Low levels of a sum of inverse powers in four dimensions, bounded by tangent power laws

In the continuum in four dimensions, H = −∇² + V(r) (ħ = 1, mass ½), with V(r) = −2/r − 1/r^(3/2). A level (n,ℓ) has n radial nodes and angular momentum ℓ. Bound (0,0), (0,1), (0,2), (1,1), (0,3), (2,0), (2,1), (1,3) and (3,0), with errors relative to each level's binding energy.

Bounds are rounded outwards (lower ones down, upper ones up). Errors and gaps come from the printed numbers.

Here V′ = 1.5/r^(5/2) + 2/r² is positive, and V″ = −3.75/r^(7/2) − 4/r³. If V is a convex function of h(r), each tangent c + a h lies below V and bounds every level from below, by min–max. Concavity gives upper bounds. Any contact radius t is valid. The tables round the best t, and give the tangent's a and c, the level in the potential a h, and the bound that results. Errors are measured from the middle of the node count's intervals, in the last table.

For h = −1/r, rV″ + 2V′ = −0.75/r^(5/2) is negative, so V is concave in h. Then a = 1.5/√t + 2 and c = 0.5/t^(3/2). The Coulomb levels give E ≤ c − 0.25a²/N², with N = n + ℓ + 1.5. This is best where t³V′ = 1.5√t + 2t equals 2N².
level | N | t | a | c | level of a h | upper | error
(0,0) | 1.5 | 1.37 | 3.2815 | 0.3118 | −1.1965 | −0.884 | 11%
(0,1) | 2.5 | 4.6 | 2.6994 | 0.05068 | −0.29147 | −0.2407 | 3.6%
(0,2) | 3.5 | 9.9 | 2.47673 | 0.01605 | −0.12519 | −0.1091 | 1.8%
(1,1) | 3.5 | 9.9 | 2.47673 | 0.01605 | −0.12519 | −0.1091 | 6.5%
(0,3) | 4.5 | 17.1 | 2.36274 | 0.007071 | −0.068920 | −0.06184 | 1.0%
(2,0) | 3.5 | 9.9 | 2.477 | 0.0161 | −0.1252 | −0.109 | 15%
(2,1) | 4.5 | 17.1 | 2.3627 | 0.00707 | −0.06892 | −0.0618 | 7.4%
(1,3) | 5.5 | 26 | 2.29417 | 0.003771 | −0.043498 | −0.03972 | 2.3%
(3,0) | 4.5 | 17.1 | 2.3627 | 0.00707 | −0.06892 | −0.0618 | 14%

For h = −1/r^(3/2), rV″ + 5V′/2 = 1/r² is positive, so V is convex in h. Then a = 1 + 4√t/3 and c = −2/(3t). By scaling, E ≥ c + ε a⁴, where ε is a node-count bound for −∇² − 1/r^(3/2).
level | ε | t | a | c | level of a h | lower | error
(0,0) | −0.017801 | 1.04 | 2.35974 | −0.6410 | −0.5520 | −1.193 | 20%
(0,1) | −0.00062845 | 4 | 3.667 | −0.1667 | −0.1136 | −0.281 | 13%
(0,2) | −0.000074616 | 9 | 5.000 | −0.07407 | −0.04664 | −0.1208 | 8.8%
(1,1) | −0.00014243 | 7.1 | 4.553 | −0.0939 | −0.0612 | −0.156 | 34%
(0,3) | −0.000015549 | 15.9 | 6.3166 | −0.04193 | −0.02475 | −0.0667 | 6.7%
(2,0) | −0.00034461 | 5.1 | 4.011 | −0.1307 | −0.0892 | −0.220 | 72%
(2,1) | −0.000045079 | 10.8 | 5.382 | −0.06173 | −0.03782 | −0.0996 | 49%
(1,3) | −0.0000065197 | 22 | 7.254 | −0.03030 | −0.01805 | −0.0484 | 19%
(3,0) | −0.000097815 | 8.1 | 4.79473 | −0.082305 | −0.051697 | −0.1341 | 87%

A validated node count gives the true levels. They are shown with the gap between the best bounds above, the uncertified mean radius, and the local power 1 + rV″/V′ there:
level | E between | envelope gap | ⟨r⟩ | power
(0,0) | −0.9911 and −0.9910 | 31% | 1.75 | −1.18
(0,1) | −0.24968 and −0.24967 | 16% | 5.49 | −1.12
(0,2) | −0.11107 and −0.11106 | 11% | 11.2 | −1.09
(1,1) | −0.11667 and −0.11666 | 40% | 12.8 | −1.09
(0,3) | −0.062490 and −0.062489 | 7.8% | 19.0 | −1.07
(2,0) | −0.1278 and −0.1277 | 87% | 12.9 | −1.09
(2,1) | −0.06674 and −0.06673 | 57% | 22.9 | −1.07
(1,3) | −0.040660 and −0.040659 | 21% | 32.3 | −1.06
(3,0) | −0.07164 and −0.07163 | 101% | 22.6 | −1.07

Of the eight steps between these levels in order of energy, the envelopes prove (0,0) < (0,1), (0,1) < (2,0) and (0,3) < (1,3).